Envelope bounds from Coulomb and oscillator tangents

(a) A particle in four dimensions has H = −∇² + V with V = 4 ln r + 2 ln(r² + 1) (ħ²/2m = 1). E(n, ℓ) is the level with n radial nodes and angular momentum ℓ. Enclose E(0, 2), E(0, 4) and E(1, 2).
(b) As in (a), with V = 4 ln r + 2 ln(r² + 4).

Bounds are rounded outwards (lower ones down, upper ones up). Percentage gaps come from the rounded numbers as printed.

(a) Here V′ = 4/r + 4r/(r² + 1), and
  (r²V′)′ = 4r²(r² + 3)/(r² + 1)² + 4 ≥ 0
  (V′/r)′ = −8r/(r² + 1)² − 8/r³ ≤ 0
So V is convex in −1/r and concave in r². It lies above each tangent A − Z/r, with levels A − Z²/(2n + 2ℓ + 3)², and below each tangent B + ω²r², with levels B + ω(4n + 2ℓ + 4).

E(0, 2). The best Coulomb contact solves r³V′ = 49/2, near r = 1.86. At r = 9/5, Z = r²V′ = 3366/265 and A = V + rV′ = 374/53 + 2 ln(106/25) + 4 ln(9/5), so E ≥ 374/53 + 2 ln(106/25) + 4 ln(9/5) − (3366/1855)² > 9.00. For the oscillator r³V′ = 32 near 2.10. At r = 2, ω² = V′/(2r) = 9/10 and B = V − rV′/2 = −18/5 + 2 ln 5 + 4 ln 2, so E ≤ −18/5 + 2 ln 5 + 4 ln 2 + 8√(9/10) < 9.99.

E(0, 4). The best Coulomb contact solves r³V′ = 121/2, near r = 2.83. At r = 11/4, Z = r²V′ = 2838/137 and A = V + rV′ = 1032/137 + 2 ln(137/16) + 4 ln(11/4), so E ≥ 1032/137 + 2 ln(137/16) + 4 ln(11/4) − (258/137)² > 12.32. For the oscillator r³V′ = 72 near 3.07. At r = 3, ω² = V′/(2r) = 19/45 and B = V − rV′/2 = −19/5 + 2 ln 10 + 4 ln 3, so E ≤ −19/5 + 2 ln 10 + 4 ln 3 + 12√(19/45) < 13.00.

E(1, 2). The best Coulomb contact solves r³V′ = 81/2, near r = 2.34. At r = 5/2, Z = r²V′ = 540/29 and A = V + rV′ = 216/29 + 2 ln(29/4) + 4 ln(5/2), so E ≥ 216/29 + 2 ln(29/4) + 4 ln(5/2) − (60/29)² > 10.79. For the oscillator r³V′ = 72 near 3.07. At r = 3, ω² = V′/(2r) = 19/45 and B = V − rV′/2 = −19/5 + 2 ln 10 + 4 ln 3, so E ≤ −19/5 + 2 ln 10 + 4 ln 3 + 12√(19/45) < 13.00.

The bounds, and their gap as a share of the state's kinetic energy, are
level | lower | upper | numerical (uncertified) | kinetic energy (uncertified) | gap
E(0, 2) | 9.00 | 9.99 | 9.495 | 3.56 | 28%
E(0, 4) | 12.32 | 13.00 | 12.642 | 3.77 | 18%
E(1, 2) | 10.79 | 13.00 | 11.972 | 3.69 | 60%

(b) Here V′ = 4/r + 4r/(r² + 4), and
  (r²V′)′ = 4r²(r² + 12)/(r² + 4)² + 4 ≥ 0
  (V′/r)′ = −8r/(r² + 4)² − 8/r³ ≤ 0
So V is convex in −1/r and concave in r².

E(0, 2). The best Coulomb contact solves r³V′ = 49/2, near r = 2.02. At r = 2, Z = r²V′ = 12 and A = V + rV′ = 6 + 2 ln 8 + 4 ln 2, so E ≥ 6 + 2 ln 8 + 4 ln 2 − (12/7)² > 9.99. For the oscillator r³V′ = 32 near 2.26. At r = 7/3, ω² = V′/(2r) = 2412/4165 and B = V − rV′/2 = −268/85 + 2 ln(85/9) + 4 ln(7/3), so E ≤ −268/85 + 2 ln(85/9) + 4 ln(7/3) + 8√(2412/4165) < 10.82.

E(0, 4). The best Coulomb contact solves r³V′ = 121/2, near r = 2.99. At r = 3, Z = r²V′ = 264/13 and A = V + rV′ = 88/13 + 2 ln 13 + 4 ln 3, so E ≥ 88/13 + 2 ln 13 + 4 ln 3 − (24/13)² > 12.88. For the oscillator r³V′ = 72 near 3.23. At r = 10/3, ω² = V′/(2r) = 531/1700 and B = V − rV′/2 = −59/17 + 2 ln(136/9) + 4 ln(10/3), so E ≤ −59/17 + 2 ln(136/9) + 4 ln(10/3) + 12√(531/1700) < 13.49.

E(1, 2). The best Coulomb contact solves r³V′ = 81/2, near r = 2.51. At r = 5/2, Z = r²V′ = 660/41 and A = V + rV′ = 264/41 + 2 ln(41/4) + 4 ln(5/2), so E ≥ 264/41 + 2 ln(41/4) + 4 ln(5/2) − (220/123)² > 11.55. For the oscillator r³V′ = 72 near 3.23. At r = 3, ω² = V′/(2r) = 44/117 and B = V − rV′/2 = −44/13 + 2 ln 13 + 4 ln 3, so E ≤ −44/13 + 2 ln 13 + 4 ln 3 + 12√(44/117) < 13.50.

The bounds, and their gap as a share of the state's kinetic energy, are
level | lower | upper | numerical (uncertified) | kinetic energy (uncertified) | gap
E(0, 2) | 9.99 | 10.82 | 10.437 | 3.06 | 27%
E(0, 4) | 12.88 | 13.49 | 13.190 | 3.39 | 18%
E(1, 2) | 11.55 | 13.50 | 12.649 | 3.30 | 59%